Borromean windows of AABC and its parts, in Gaussian wells

Particles move in the three-dimensional continuum at zero total momentum, with H = Σkᵢpᵢ² + gΣxᵢⱼ v(rᵢⱼ), p = −i∇ and v(r) = −exp(−r²). Here k = ħ²/2m is 1/3 for A, 1/2 for B and 1 for C, and x is 0.8 for AA, 1 for AB, 1.1 for AC and 1.4 for BC. Like particles are bosons. For AAB, AAC, ABC and AABC, numbered as written, bound the critical g above which H has negative spectrum. Which can be bound while none of their parts is?

Bounds are rounded outwards (lower ones down, upper ones up), which can only narrow a proved window. The table's ratios come from the printed bounds, and are also rounded outwards.

Counting nodes at zero energy shows that p² + gv first binds at g₀ ∈ [2.684, 2.6841]. So a pair binds at g₀(kᵢ + kⱼ)/x, which is in [2.236, 2.237] for AA, [2.236, 2.237] for AB, [3.253, 3.254] for AC and [2.875, 2.876] for BC.
If the kinetic energy T is at least Σaᵢⱼpᵢⱼ², with each pᵢⱼ conjugate to rᵢⱼ, then H ≥ 0 for g ≤ g₀ min(a/x). The naive shares (kᵢ + kⱼ)/(number of bodies − 1) drop each pair's overall motion, and Hall and Post's (kᵢ + kⱼ)(mᵢ + mⱼ)/Σm do not. Better still, take a simplex with squared edges Dᵢⱼ, put (Dⱼₗ − Dᵢₗ)/2Dᵢⱼ of each spectator's pₗ into pᵢⱼ, match T whenever pᵢ = −pⱼ and the rest vanish, and tune D until a is nearly proportional to x. Shares and their equations are exact rationals, used unrounded, and decimals of a/x are rounded down. In the other direction, a trial state has negative energy above g = ⟨T⟩/⟨−Σxv⟩.

AAB. For AA and AB, the naive a/x = (5/12, 5/12) gives 1.118, and Hall and Post's (5/8, 25/48) gives 1.397. Edges D₁₂ = 17 and D₁₃ = 19 give p₁₂ = (p₁ − p₂)/2 and p₁₃ = (p₁ − p₃)/2 + (1/19)p₂. Matching needs
a₁₂ + 0.4003 a₁₃ ≈ 0.6667
(1/4) a₁₂ + 1.3054 a₁₃ ≈ 0.8333
so T ≈ 0.4453 p₁₂² + 0.5531 (p₁₃² + p₂₃²). Now a/x ≥ (0.5565, 0.5530), and nothing binds up to 1.484. A Gaussian with ⟨r²⟩ ≈ (2.82, 3.09) has ⟨T⟩ ≤ 1.163 and ⟨Σxv⟩ ≤ −0.5380, so its energy is negative from g = 2.162.

AAC. For AA and AC, the naive a/x = (5/12, 20/33) gives 1.118, and Hall and Post's (5/7, 0.6926) gives 1.858. Edges D₁₂ = 11 and D₁₃ = 21 give p₁₂ = (p₁ − p₂)/2 and p₁₃ = (p₁ − p₃)/2 + (5/21)p₂. Matching needs
a₁₂ + 0.1372 a₁₃ ≈ 0.6667
(1/4) a₁₂ + 1.5448 a₁₃ ≈ 1.333
so T ≈ 0.5607 p₁₂² + 0.7724 (p₁₃² + p₂₃²). Now a/x ≥ (0.7008, 0.7021), and nothing binds up to 1.880. A Gaussian with ⟨r²⟩ ≈ (2.25, 3.58) has ⟨T⟩ ≤ 1.537 and ⟨Σxv⟩ ≤ −0.5552, so its energy is negative from g = 2.769.

ABC. For AB, AC and BC, the naive a/x = (5/12, 20/33, 15/28) gives 1.118, and Hall and Post's (25/36, 0.8080, 15/28) gives 1.437. Edges D₁₂ = 38, D₁₃ = 61 and D₂₃ = 63 give p₁₂ = (p₁ − p₂)/2 + (1/38)p₃, p₁₃ = (p₁ − p₃)/2 + (25/122)p₂ and p₂₃ = (p₂ − p₃)/2 + (23/126)p₁. Matching needs
a₁₂ + 0.0871 a₁₃ + 0.1008 a₂₃ ≈ 0.8333
0.2244 a₁₂ + a₁₃ + 0.4659 a₂₃ ≈ 1.333
0.2770 a₁₂ + 0.4969 a₁₃ + a₂₃ ≈ 1.5
so T ≈ 0.6735 p₁₂² + 0.7421 p₁₃² + 0.9447 p₂₃². Now a/x ≥ (0.6735, 0.6746, 0.6747), and nothing binds up to 1.807. A Gaussian with ⟨r²⟩ ≈ (2.39, 3.40, 3.49) has ⟨T⟩ ≤ 1.739 and ⟨Σxv⟩ ≤ −0.6568, so its energy is negative from g = 2.648.

AABC. For AA, AB, AC and BC, the naive a/x = (5/18, 5/18, 0.4040, 5/14) gives 0.745, and Hall and Post's (5/9, 0.4629, 0.5387, 5/14) gives 0.958. Edges D₁₂ = 40, D₁₃ = 44, D₁₄ = 73 and D₃₄ = 76 give p₁₂ = (p₁ − p₂)/2, p₁₃ = (p₁ − p₃)/2 + (1/22)p₂ + (3/88)p₄, p₁₄ = (p₁ − p₄)/2 + (33/146)p₂ + (16/73)p₃ and p₃₄ = (p₃ − p₄)/2 + (29/152)(p₁ + p₂). Matching needs
a₁₂ + 0.4132 a₁₃ + 0.1501 a₁₄ ≈ 0.6667
(1/4) a₁₂ + 1.2975 a₁₃ + 0.0789 a₁₄ + 0.0956 a₃₄ ≈ 0.8333
(1/4) a₁₂ + 0.2172 a₁₃ + 1.5271 a₁₄ + 0.4772 a₃₄ ≈ 1.333
0.5705 a₁₃ + 1.0344 a₁₄ + a₃₄ ≈ 1.5
so T ≈ 0.3863 p₁₂² + 0.4859 (p₁₃² + p₂₃²) + 0.5300 (p₁₄² + p₂₄²) + 0.6746 p₃₄². Now a/x ≥ (0.4829, 0.4858, 0.4817, 0.4818), and nothing binds up to 1.292. A Gaussian with ⟨r²⟩ ≈ (2.37, 2.57, 3.71, 3.85) has ⟨T⟩ ≤ 2.262 and ⟨Σxv⟩ ≤ −1.188, so its energy is negative from g = 1.905.

Sums of correlated Gaussians (their number and time in brackets) give upper bounds. The last column is the critical g relative to the g at which one of the cluster's pairs first binds, so it is at most 1.
cluster | critical g ≥ | ≤, small basis | ≤, large basis | ratio
AAB | 1.484 | 1.781 (8, 0.09 s) | 1.772 (32, 0.6 s) | [0.663, 0.793]
AAC | 1.880 | 2.242 (8, 0.1 s) | 2.221 (32, 1.0 s) | [0.840, 0.994]
ABC | 1.807 | 2.168 (8, 0.1 s) | 2.143 (32, 0.6 s) | [0.807, 0.959]
AABC | 1.292 | 1.646 (10, 0.2 s) | 1.634 (48, 3.4 s) | [0.577, 0.731]
AAB is bound with no bound part for 1.772 < g ≤ 2.236. AAC is bound with no bound part for 2.221 < g ≤ 2.236. ABC is bound with no bound part for 2.143 < g ≤ 2.236. AABC has negative spectrum before any pair does, but AAB is only excluded up to 1.484, so which of them binds first is undecided.